Certified correlations of the spin-(1, 1, ½, ½) Heisenberg ladder with alternating rungs

Each cell n ∈ ℤ has spins aₙ, bₙ, cₙ and dₙ of lengths 1, 1, ½ and ½ (ħ = 1), and

H = Σₙ [aₙ·cₙ + bₙ·dₙ + cₙ·aₙ₊₁ + dₙ·bₙ₊₁ + 0.25 aₙ·bₙ + 0.75 cₙ·dₙ].

Bound the mean of O = aₙ·cₙ, averaged over n, in every ground state, and then other correlations.

Bounds, including those on probabilities, are rounded outwards (lower ones down, upper ones up). Widths and probabilities come from the printed bounds.

The spectrum of O runs from −1 to 0.5. A matrix-product state of bond dimension χ = 48 has energy at most U = −3.2921 per cell. A ground state of H is a trial state for H + tΣₙO, so if that operator's energy is at least L(t), then t⟨O⟩ ≥ L(t) − U.

For t = 2, that operator is the sum of the translates of

K = 3 a₁·c₁ + b₁·d₁ + c₁·a₂ + d₁·b₂ + 0.33 a₁·b₁ − 0.08 a₂·b₂ + 0.75 c₁·d₁.

The lowest sectors of K begin at −5.2025 for total spin 0, −5.201 for 1 and −5.137 for 2. So ⟨O⟩ ≥ (−5.203 + 3.2921)/2 ≥ −0.956.

For t = −1, take

K = b₁·d₁ + c₁·a₂ + d₁·b₂ + 0.25 a₂·b₂ + 0.75 c₁·d₁.

The cluster also holds a₁, which this operator leaves free but the sectors count. The lowest sectors of K begin at −2.917 for total spin 0, −2.917 for 1 and −2.917 for 2. So ⟨O⟩ ≤ (−2.917 + 3.2921)/(−1) ≤ −0.375.

Averaged over translations, any state's density matrix on the consecutive sites c₁, d₁, a₂, b₂, c₂, d₂, a₃, b₃, c₃ (written c₁…c₃) has equal marginals on its first and last five spins. Minimizing the energy over all such matrices, at round values of t picked with hindsight from the optimization below, gives:

t | L(t) | ⟨O⟩
−1 | −2.897 | ≤ −0.395
−0.5 | −3.084 | ≤ −0.416
−0.2 | −3.2669 | ≤ −0.126
1 | −4.226 | ≥ −0.934
2 | −5.139 | ≥ −0.924
5 | −8.037 | ≥ −0.949

With t optimized for each side, and shown rounded, the interval closes as follows. Each row rests on separate certificates, which are not printed. Widths are fractions of the operator's spectral range.

best cluster tried of each length, by L(0) | L(0) | best t (lower, upper) | ⟨O⟩ | width | time
a₁…b₂ | −3.501 | 2.6, −0.864 | −0.950 to −0.385 | 38% | 0.2 s
a₁…c₂ | −3.446 | 2.15, −0.792 | −0.941 to −0.395 | 36% | 0.3 s
a₁…d₂ | −3.439 | 2.14, −0.766 | −0.941 to −0.404 | 36% | 0.4 s
c₁…c₃ | −3.407 | 1.63, −0.661 | −0.922 to −0.433 | 33% | 2 s

Without any U, c₁…c₃ allows −1 to 0.5; with U = −2.437 (χ = 1), −1 to 0.263; with U = −2.851 (χ = 2), −1 to 0.002; with U = −3.249 (χ = 4), −0.945 to −0.372; with U = −3.272 (χ = 8), −0.933 to −0.403.

The same method bounds other means. The last two columns, from the density matrix that gives L(0) and from the trial state, are uncertified.

operator | spectral range | proved on c₁…c₃ | width | at L(0) | trial state
aₙ·cₙ | 1.5 | −0.922 to −0.433 | 33% | −0.728 | −0.703
aₙ·bₙ | 3 | −1.532 to −0.793 | 25% | −1.254 | −1.208
cₙ·dₙ | 1 | −0.394 to −0.072 | 32% | −0.233 | −0.239
(aₙ·bₙ)² | 3 | 1.690 to 2.787 | 37% | 2.268 | 2.238
bₙ·cₙ | 1.5 | 0.246 to 0.495 | 17% | 0.432 | 0.416
bₙ·aₙ₊₁ | 3 | −1.368 to −0.410 | 32% | −1.041 | −0.857
dₙ·cₙ₊₁ | 1 | −0.317 to −0.023 | 29% | −0.171 | −0.154
aₙ·aₙ₊₁ | 3 | 0.585 to 1 | 14% | 0.940 | 0.820
cₙ·cₙ₊₁ | 1 | 0.095 to 0.25 | 16% | 0.214 | 0.186

These averages over n have consequences. The spins aₙ and cₙ add up to ½ with mean probability 62.2 to 94.8%.